⁸⁵Br in the f5/2–p3/2–p1/2–g9/2 shell model with a contact force, spin 3/2

⁸⁵Br is modelled as seven protons outside an inert ⁷⁸Ni core, in the finite basis of the orbits 0f5/2, 1p3/2, 1p1/2 and 0g9/2 at ε = 0, 1.1, 2.5 and 4 MeV. They interact only through the contact force −C b³ δ(r₁ − r₂), for oscillator orbitals of length b, with C = 60 MeV. Bound E, the lowest of the 912 levels with spin I = 3/2 and either parity.

Bounds are rounded outwards (lower ones down, upper ones up). Gaps come from the printed numbers, and each set of other percentages is rounded to sum to 100%, counting any unlisted rest.

Some diagonal elements of the interaction V, in MeV:
f5/2–f5/2, J = 0, 2, 4: −2.19, −0.50, −0.21
f5/2–p3/2, J = 1…4: 0, −0.14, 0, −0.47
f5/2–p1/2, J = 2, 3: −0.49, 0
p3/2–p3/2, J = 0, 2: −2.16, −0.43
p3/2–p1/2, J = 1, 2: 0, −0.86
p1/2–p1/2, J = 0: −1.08
Between J = 0 pairs in f5/2, p3/2, p1/2, g9/2, V ≈ [−2.19, −1.01, −0.71, −2.35; −1.01, −2.16, −1.53, −1.21; −0.71, −1.53, −1.08, −0.85; −2.35, −1.21, −0.85, −2.87].

Average over all determinants of (f5/2)⁶ (p3/2)¹. Pair counts times means of the unrounded V are 15·(−0.438) for f5/2–f5/2 and 6·(−0.205) for f5/2–p3/2. With Σε = 1.1, this centroid, taken without regard to spin, is −6.70.

H is the sum over 21 pairs of V + (ε₁ + ε₂)/6, whose lowest eigenvalues are at least −5.535 (J = 0⁺), −1.480 (J = 0⁺), −1.465 (J = 2⁺) and −0.544 (J = 4⁺). So E ≥ 21·(−5.535) ≥ −116.24. By Sasaki's bound one pair state holds at most (7 − 1)/2 = 3 pairs, so filling the multiplets gives E ≥ 3·(−5.535) + 3·(−1.480) + 15·(−1.465) ≥ −43.02.

Minimizing ⟨H⟩ over two-body density matrices that obey necessary conditions gives a lower bound. Coupled to good angular momentum, the matrix has 65 entries, with ⟨I²⟩ = 15/4 (which fixes the spin only on average). D, Q and G require ⟨O†O⟩ ≥ 0 for O = aa, a†a† and a†a, and T1 and T2 require ⟨O†O + OO†⟩ ≥ 0 for a†a†a† and a†a†a, in blocks labelled by the rank and parity of O. Where a row's optimum clearly violates a block not yet imposed, one is named.
conditions | blocks, largest size | E ≥ | gap | violated eigenvalue | time
D | 13, 6 | −76.36 | 2579% | G(1⁺): −2.6 | 30 ms
DQ | 26, 6 | −76.36 | 2579% | G(1⁺): −2.5 | 40 ms
DG | 29, 9 | −11.94 | 102% | Q(0⁺): −0.13 | 40 ms
DQG | 42, 9 | −11.93 | 101% | T2(5/2⁻): −0.053 | 50 ms
+T1 | 63, 16 | −11.93 | 101% | T2(5/2⁻): −0.044 | 0.1 s
+T2 | 88, 50 | −11.66 | 91% | – | 0.8 s
From above, diagonalization in the better parity sector (6,451 states, 0.2 s) gives −9.30. So −11.66 ≤ E ≤ −9.30 MeV, with the lower bound from the +T2 row, whose own certificate isn't printed. Gaps to that upper bound are shares of 2.60 MeV, the trial state's gain below the centroid.

In the trial state, the DQG certificate's squares make up its gap of 2.63 MeV (G 95%, D 5%, Q under 1%). Of its 16 G blocks, these matter most. Listed, from unrounded values, are the lowest eigenvalue at the DQ optimum, the MeV lost if the block is dropped, its squares' value in the trial state, and the main transitions in its leading square.
block | eigenvalue | loss | value | transitions
(1⁺) | −2.54 | 6.3 | 1.33 | 42% g9/2→g9/2, 34% f5/2→f5/2, 8% p1/2→p1/2
(3⁺) | −2.41 | 0.99 | 0.27 | 96% g9/2→g9/2
(2⁻) | −1.04 | 0.25 | 0.05 | 91% g9/2→f5/2, 9% f5/2→g9/2
(2⁺) | −2.47 | 0.056 | 0.52 | 51% p1/2→f5/2, 16% p3/2→f5/2, 12% p1/2→p3/2
(3⁻) | −0.70 | 0.048 | 0.18 | 48% g9/2→p3/2, 41% g9/2→f5/2, 9% p3/2→g9/2
(4⁻) | −0.69 | 0.034 | 0.07 | 59% g9/2→f5/2, 22% g9/2→p1/2, 8% p1/2→g9/2
(5⁻) | −0.69 | 0.031 | 0.05 | 52% g9/2→f5/2, 21% g9/2→p1/2, 13% g9/2→p3/2

The orbits' occupations (uncertified), and the number of pairs in the fullest J = 0 state:
optimum | f5/2 | p3/2 | p1/2 | g9/2 | pairs
DQ | 2.46 | 1.92 | 1.02 | 1.60 | 14.77
DQG | 4.30 | 1.59 | 0.38 | 0.73 | 2.08
+T1 | 4.29 | 1.60 | 0.37 | 0.73 | 2.08
+T2 | 4.23 | 1.70 | 0.40 | 0.67 | 2.08
diagonalization | 4.48 | 1.74 | 0.26 | 0.52 | 1.61

With ⟨H⟩ ≤ −9.3 added, the last rung proves that the lowest state has, on average, 2.06 to 5.76 nucleons in f5/2, 0.16 to 3.59 in p3/2, 0.00 to 1.66 in p1/2 and 0.00 to 2.28 in g9/2. So f5/2 holds at least 0.24 fewer than the 6 of simple filling.